How many s, p, d, f and g electrons does the curium atom have?

The curium atom has 96 electrons and a fixed nucleus, with H = Σᵢ(−½∇ᵢ² − 96/rᵢ) + W (continuum, nonrelativistic, atomic units), where W sums 1/rᵢⱼ over 4560 pairs. Let n count the electrons with orbital angular momentum l. Bound ⟨n⟩ in an exact ground state, of energy E.

Bounds are rounded outwards (lower ones down, upper ones up). The gap and percentages come from the printed numbers.

The Hartree–Fock determinant [Rn] 5f⁹ 7s ⁷H° gives E ≤ −28392. So for any number t, a lower bound L on H + tn gives, in the ground state, t⟨n⟩ ≥ L − E ≥ L + 28392. Smearing the 96 electrons to Gaussians of width s lowers their repulsion, and their difference from a screening charge (charges q shaped like exp(−r²/a²)) has a positive Coulomb energy. Dropping that square gives Onsager's inequality W ≥ Σᵢu(rᵢ) − D, with u(r) = maxₛ[Σq erf(r/√(a² + s²))/r − 1/(√(2π)s)] and D = ΣΣqq′/√(π(a² + a′²)). That leaves independent electrons, whose lowest levels we add up. At t = 0, (q, a) = (3.8, 0.022), (16, 0.083), (38.9, 0.26), (35.2, 0.86) gives D ≤ 11031.12 (the unrounded sum of self-energies near 262, 1230, 2322, 575 and cross terms near 799, 639, 175, 2573, 736, 1720). At a few radii, with one term for each Gaussian and the smeared electron's self-energy last, adding the terms as rounded:

r | best s | u(r) | screened charge 96 − ru
0.01 | 0.011 | 165 + 215 + 169 + 46 − 36 = 559 | 90.4
0.03 | 0.016 | 112 + 205 + 168 + 46 − 25 = 506 | 80.8
0.1 | 0.035 | 38.0 + 141.4 + 159.6 + 45.9 − 11.4 = 373.5 | 58.7
0.3 | 0.082 | 12.7 + 53.3 + 114.2 + 44.2 − 4.9 = 219.5 | 30.2
1 | 0.29 | 3.80 + 16.00 + 38.89 + 31.00 − 1.38 = 88.31 | 7.7
3 | 1.2 | 1.27 + 5.33 + 12.96 + 11.69 − 0.33 = 30.92 | 3.2
10 | 4.2 | 0.380 + 1.599 + 3.887 + 3.517 − 0.095 = 9.288 | 3.1

Lower bounds on the filled levels of −½∇² − 96/r + u are 1s² −4064.84, 2s² −716.38, 2p⁶ −696.09, 3s² −184.90, 3p⁶ −174.40, 3d¹⁰ −154.27, 4s² −48.10, 4p⁶ −43.09, 4d¹⁰ −33.61, 4f¹⁴ −20.41, 5s² −10.67, 5p⁶ −8.62, 5d¹⁰ −4.98, 6s² −1.72, 6p⁶ −1.23, 5f¹⁰ −0.75, so E ≥ −17815.64 − 11031.12 ≥ −28847. That gap, 455 or 1.6% of the upper bound's size, gets divided by t, so t can't be small, while a large t distorts the atom.

The term tn shifts every level of one l by t, so t > 0 bounds the count from below and t < 0 from above. Each time the screening is refitted and the levels are refilled. An l that the determinant leaves empty is only lowered. The table has the best t tried from a round series, and, if that gives information, a smaller and a larger one.

l | t | L | count
s | 100 | −28129 | ≥ 2.6
s | 200 | −27551 | ≥ 4.2
s | 500 | −26351 | ≥ 4.0
s | −20 | −29382 | ≤ 49.5
s | −50 | −30643 | ≤ 45.1
s | −100 | −33314 | ≤ 49.3
p | 70 | −27671 | ≥ 10.3
p | 150 | −26711 | ≥ 11.2
p | 300 | −25560 | ≥ 9.4
p | −20 | −29733 | ≤ 67.1
p | −50 | −31393 | ≤ 60.1
p | −100 | −34837 | ≤ 64.5
d | 20 | −28397 | ≥ −0.3 (no information)
d | 50 | −27882 | ≥ 10.2
d | 100 | −27382 | ≥ 10.1
d | −20 | −29816 | ≤ 71.2
d | −50 | −31601 | ≤ 64.2
d | −100 | −35205 | ≤ 68.2
f | 2000 | −28404 | ≥ −0.1 (no information)
f | −20 | −29658 | ≤ 63.3
f | −50 | −31180 | ≤ 55.8
f | −100 | −34389 | ≤ 60.0
g | −15 | −29130 | ≤ 49.2
g | −30 | −29660 | ≤ 42.3
g | −70 | −31562 | ≤ 45.3

With the s levels raised by 200, (q, a) = (3.6, 0.022), (14.8, 0.079), (36.3, 0.25), (38.5, 0.82) gives D ≤ 10608.50 and, per electron, the lower bounds 1s² −3877.39, 2p⁶ −706.23, 2s² −526.23, 3p⁶ −182.06, 3d¹⁰ −162.43, 4p⁶ −47.40, 4d¹⁰ −38.02, 4f¹⁴ −25.12, 5p⁶ −10.22, 5d¹⁰ −6.42, 5f¹⁴ −1.78, 6p⁶ −1.69, 6d⁴ −0.94, so H + tn ≥ −16941.90 − 10608.50 ≥ −27551. Compared with t = 0, the filling has 4 more in 5f and 4 more in 6d, with 2 fewer in 3s, 2 fewer in 4s, 2 fewer in 5s and 2 fewer in 6s. Hence the s count is ≥ (−27551 + 28392)/200 ≥ 4.2.

With the p levels raised by 150, (q, a) = (4, 0.023), (16.1, 0.086), (34.8, 0.25), (37.5, 0.9) gives D ≤ 10387.06 and, per electron, the lower bounds 1s² −4077.89, 2s² −727.18, 2p⁶ −557.13, 3s² −194.36, 3d¹⁰ −163.94, 4s² −56.08, 4d¹⁰ −41.69, 3p⁶ −33.93, 4f¹⁴ −28.64, 5s² −15.35, 5d¹⁰ −9.24, 5f¹⁴ −4.24, 6s² −3.42, 6d¹⁰ −1.59, 7s² −1.24, 7d² −0.76, so H + tn ≥ −16323.84 − 10387.06 ≥ −26711. Compared with t = 0, the filling has 4 more in 5f, 10 more in 6d, 2 more in 7s and 2 more in 7d, with 6 fewer in 4p, 6 fewer in 5p and 6 fewer in 6p. Hence the p count is ≥ (−26711 + 28392)/150 ≥ 11.2.

With the d levels lowered by 50, (q, a) = (4.9, 0.026), (20, 0.098), (33.4, 0.32), (32.9, 1.7) gives D ≤ 8819.41 and, per electron, the lower bounds 1s² −4102.21, 2s² −751.95, 2p⁶ −731.35, 3d¹⁰ −239.33, 3s² −219.53, 3p⁶ −209.11, 4d¹⁰ −112.80, 4s² −76.76, 5d¹⁰ −73.86, 4p⁶ −71.87, 6d¹⁰ −59.30, 7d¹⁰ −53.26, 8d¹⁰ −51.30, 4f¹⁰ −50.78, so H + tn ≥ −22781.18 − 8819.41 ≥ −31601. Compared with t = 0, the filling has 10 more in 6d, 10 more in 7d and 10 more in 8d, with 4 fewer in 4f, 2 fewer in 5s, 6 fewer in 5p, 10 fewer in 5f, 2 fewer in 6s and 6 fewer in 6p. Hence the d count is ≤ (−31601 + 28392)/(−50) ≤ 64.2.

Taking the best rows, and that each count lies between 0 and 96:

l | determinant | certified
s | 2 + 2 + 2 + 2 + 2 + 2 + 1 | 4.2 to 45.1
p | 6 + 6 + 6 + 6 + 6 | 11.2 to 60.1
d | 10 + 10 + 10 | 10.2 to 64.2
f | 14 + 9 | 0.0 to 55.8
g | 0 | 0.0 to 42.3

The lower bounds account for 25.6 of the 96 electrons, or 27%. The table shows a positive mean count for s, p and d, and leaves that open for f and g.